Anticommutation bounds for the Kitaev–Heisenberg model on a 7-site fragment of the face-centred cubic lattice

With Pauli matrices X, Y, Z on 7 sites, H is the sum of
2XᵢXⱼ − YᵢYⱼ − ZᵢZⱼ on i–j = 2–3, 4–6, 5–7
−XᵢXⱼ + 2YᵢYⱼ − ZᵢZⱼ on i–j = 1–3, 2–4, 5–6
−XᵢXⱼ − YᵢYⱼ + 2ZᵢZⱼ on i–j = 1–2, 3–4, 6–7
Bound its lowest eigenvalue E₀.

Bounds, including those on the stars' eigenvalues, are rounded outwards (lower ones down, upper ones up). Percentages come from the printed bounds.

The 27 terms alone give E₀ ≥ −9×2 − 18×1 = −36. If strings P anticommute in pairs, (Σ cP)² = Σ c². Split H into such groups, and add up their minima:
  2X₂X₃ + 2Y₁Y₃ + 2Z₁Z₂ ≥ −√12
  −Y₂Y₃ − Z₁Z₃ − X₁X₂ ≥ −√3
  −Z₂Z₃ − X₁X₃ − Y₁Y₂ ≥ −√3
  2X₄X₆ + 2Y₂Y₄ + 2Z₃Z₄ ≥ −√12
  −Y₄Y₆ − Z₂Z₄ − X₃X₄ ≥ −√3
  −Z₄Z₆ − X₂X₄ − Y₃Y₄ ≥ −√3
  2X₅X₇ + 2Y₅Y₆ + 2Z₆Z₇ ≥ −√12
  −Y₅Y₇ − Z₅Z₆ − X₆X₇ ≥ −√3
  −Z₅Z₇ − X₅X₆ − Y₆Y₇ ≥ −√3
So E₀ ≥ −3×√12 − 6×√3 ≥ −20.785.

Or split H into stars, each with half of each of one site's bonds. Their lowest eigenvalues are at least −2.68 for {1,5,7} and −3.346 for {2,3,4,6}, so E₀ ≥ −21.424.

From above, take a stabilizer state with X₁X₃ = X₂X₄ = X₆X₇ = Y₆Y₇ = +1 and Y₁Y₃ = Y₂Y₄ = −1. Then Z₁Z₃ = −X₁X₃·Y₁Y₃ = +1, Z₂Z₄ = −X₂X₄·Y₂Y₄ = +1 and Z₆Z₇ = −X₆X₇·Y₆Y₇ = −1. The other 18 terms average 0, as each anticommutes with one of these (X₂X₃ with Y₁Y₃, Y₂Y₃ with X₁X₃, Z₂Z₃ with X₁X₃, X₄X₆ with Y₂Y₄, Y₄Y₆ with X₂X₄, Z₄Z₆ with X₂X₄, X₅X₇ with Y₆Y₇, Y₅Y₇ with X₆X₇, …). So E₀ ≤ −3×2 − 6×1 = −12.

Diagonalization certifies −14.82981 ≤ E₀ ≤ −14.82980. Relative to that upper bound, the groups are 40% off, the stars 44% and the stabilizer state 19%. A moment bound minimizes ⟨H⟩ requiring only ⟨O†O⟩ ≥ 0, for O in the span of 1 and:
  the 21 single Paulis (63 moments after symmetry): E₀ ≥ −23.751, 60% off
  the 27 terms, knowing only which anticommute (Lovász): E₀ ≥ −20.785, 40% off
  the terms, with their true products (228 moments): E₀ ≥ −15.313, 3.3% off
  + all strings on a site or bond (483 moments, 0.1 s): E₀ ≥ −15.035, 1.4% off
  + products of touching terms (939 moments, 0.8 s): E₀ ≥ −14.8324, 0.018% off
  + products of any two terms (1629 moments, 7 s): E₀ ≥ −14.82981, <0.001% off

Uncertified means of each type of term:
term | Lovász | last relaxation | a ground state
XX on 2–3, 4–6, 5–7 | −0.577 | −0.467 | −0.467
YY on 2–3, 4–6, 5–7 | 0.577 | 0.357 | 0.357
ZZ on 2–3, 4–6, 5–7 | 0.577 | 0.357 | 0.357
XX on 1–3, 2–4, 5–6 | 0.577 | 0.320 | 0.320
YY on 1–3, 2–4, 5–6 | −0.577 | −0.487 | −0.487
ZZ on 1–3, 2–4, 5–6 | 0.577 | 0.355 | 0.355
XX on 1–2, 3–4, 6–7 | 0.577 | 0.320 | 0.320
YY on 1–2, 3–4, 6–7 | 0.577 | 0.355 | 0.355
ZZ on 1–2, 3–4, 6–7 | −0.577 | −0.487 | −0.487